Two unequal rooms joined by one door

The hard box 0 < x < 8, 0 < y < 3 has a thin hard wall at x = 5, open for 1 < y < 2. Bound the lowest levels of the continuum −∇².

Bounds, including those on the lowest level's shift, are rounded outwards (lower ones down, upper ones up). Gaps, percentages and the shift come from the printed numbers.

Without the wall, the first levels are 73π²/576 = 1.251 and 25π²/144 = 1.713. With the door shut, the first is 34π²/225 = 1.491407. At energy E, the mode sin qy with q = mπ/3 has κ = √(q² − E), and with unit value at the wall and zero at both ends, its slope drops there by D = κ(coth 5κ + coth 3κ).

Weinstein's method lowers the levels by relaxing ψ = 0 on the wall to the single condition ∫gψ dy = 0. Take g = 1 on (0, 0.75), 4 on (0.75, 1), 4 on (2, 2.25) and 1 on (2.25, 3), so that G = ∫g sin qy dy = [1 + 3 cos(3q/4) − 4 cos(q) + 4 cos(2q) − 3 cos(9q/4) − cos(3q)]/q. At E = 1.46:

m | κ | D | G | G²/D ≤
1 | 0.602808i | −4.8463 | 2.1416 | −0.9463
3 | 2.900 | 5.800 | 1.8326 | 0.5791
5 | 5.095 | 10.19 | −1.1923 | 0.1396
7 | 7.230 | 14.46 | 0.306 | 0.0065
9 | 9.347 | 18.69 | 1.511 | 0.1222
11 | 11.456 | 22.91 | −0.542 | 0.0129
13 | 13.56 | 27.12 | −0.459 | 0.0078
15 | 15.66 | 31.32 | 0.907 | 0.0263
17 | 17.76 | 35.52 | 0.126 | 0.0005
19 | 19.86 | 39.72 | −0.314 | 0.0025

The modes that the table skips have G = 0. The later terms add at most 0.0110, for a total of at most −0.0379. A negative total means that the constraint removes the one level below E, so λ₁ ≥ 1.46. From above, let ψ solve −∇²ψ = Eψ in each room. Across the door it is piecewise linear, with 0 at the ends and 1 at 1.5. Its transform is F = [−2 sin(q) + 4 sin(3q/2) − 2 sin(2q)]/q². At E = 1.48:

m | κ | D | F | F²D ≤
1 | 0.6191747i | −13.716 | 0.4887 | −3.275
3 | 2.8965 | 5.793 | −0.4053 | 0.952
5 | 5.0927 | 10.185 | 0.27226 | 0.755
7 | 7.229 | 14.46 | −0.1389 | 0.279
9 | 9.346 | 18.69 | 0.045 | 0.038
11 | 11.455 | 22.91 | −0.004 | 0.001
13 | 13.56 | 27.12 | 0.003 | 0.001
15 | 15.66 | 31.32 | −0.016 | 0.009
17 | 17.76 | 35.52 | 0.0236 | 0.020
19 | 19.86 | 39.72 | −0.019 | 0.015

The modes that the table skips have F = 0. The later terms add at most 0.021, for a total of at most −1.184. This has the sign of ∫|∇ψ|² − Eψ², so λ₁ ≤ 1.48. With several functions of each kind the sums become matrices, whose negative eigenvalues count the levels. The first row below starts afresh, with a constant g on each piece of wall and a single hat function in each door, and later rows subdivide these, most finely near the wall's tips.

functions g, ψ | λ₁ | λ₂ | λ₃ | λ₄ | λ₁'s gap/shift | time
2, 1 | 1.443 to 1.474 | 1.98 to 2.11 | 2.561 to 2.617 | 4.07 to 4.43 | 121% | 0.1 s
6, 3 | 1.4618 to 1.4694 | 2.058 to 2.091 | 2.590 to 2.607 | 4.275 to 4.372 | 30% | 0.1 s
12, 7 | 1.4647 to 1.4666 | 2.070 to 2.079 | 2.596 to 2.601 | 4.313 to 4.338 | 7.4% | 0.1 s
26, 17 | 1.46558 to 1.46573 | 2.074 to 2.075 | 2.597 to 2.599 | 4.324 to 4.326 | 0.58% | 0.3 s

The shift of λ₁ from the shut room is 0.02567 to 0.02583, and the table divides by the first. That is 11% of what removing the wall would give, with 33% of it open.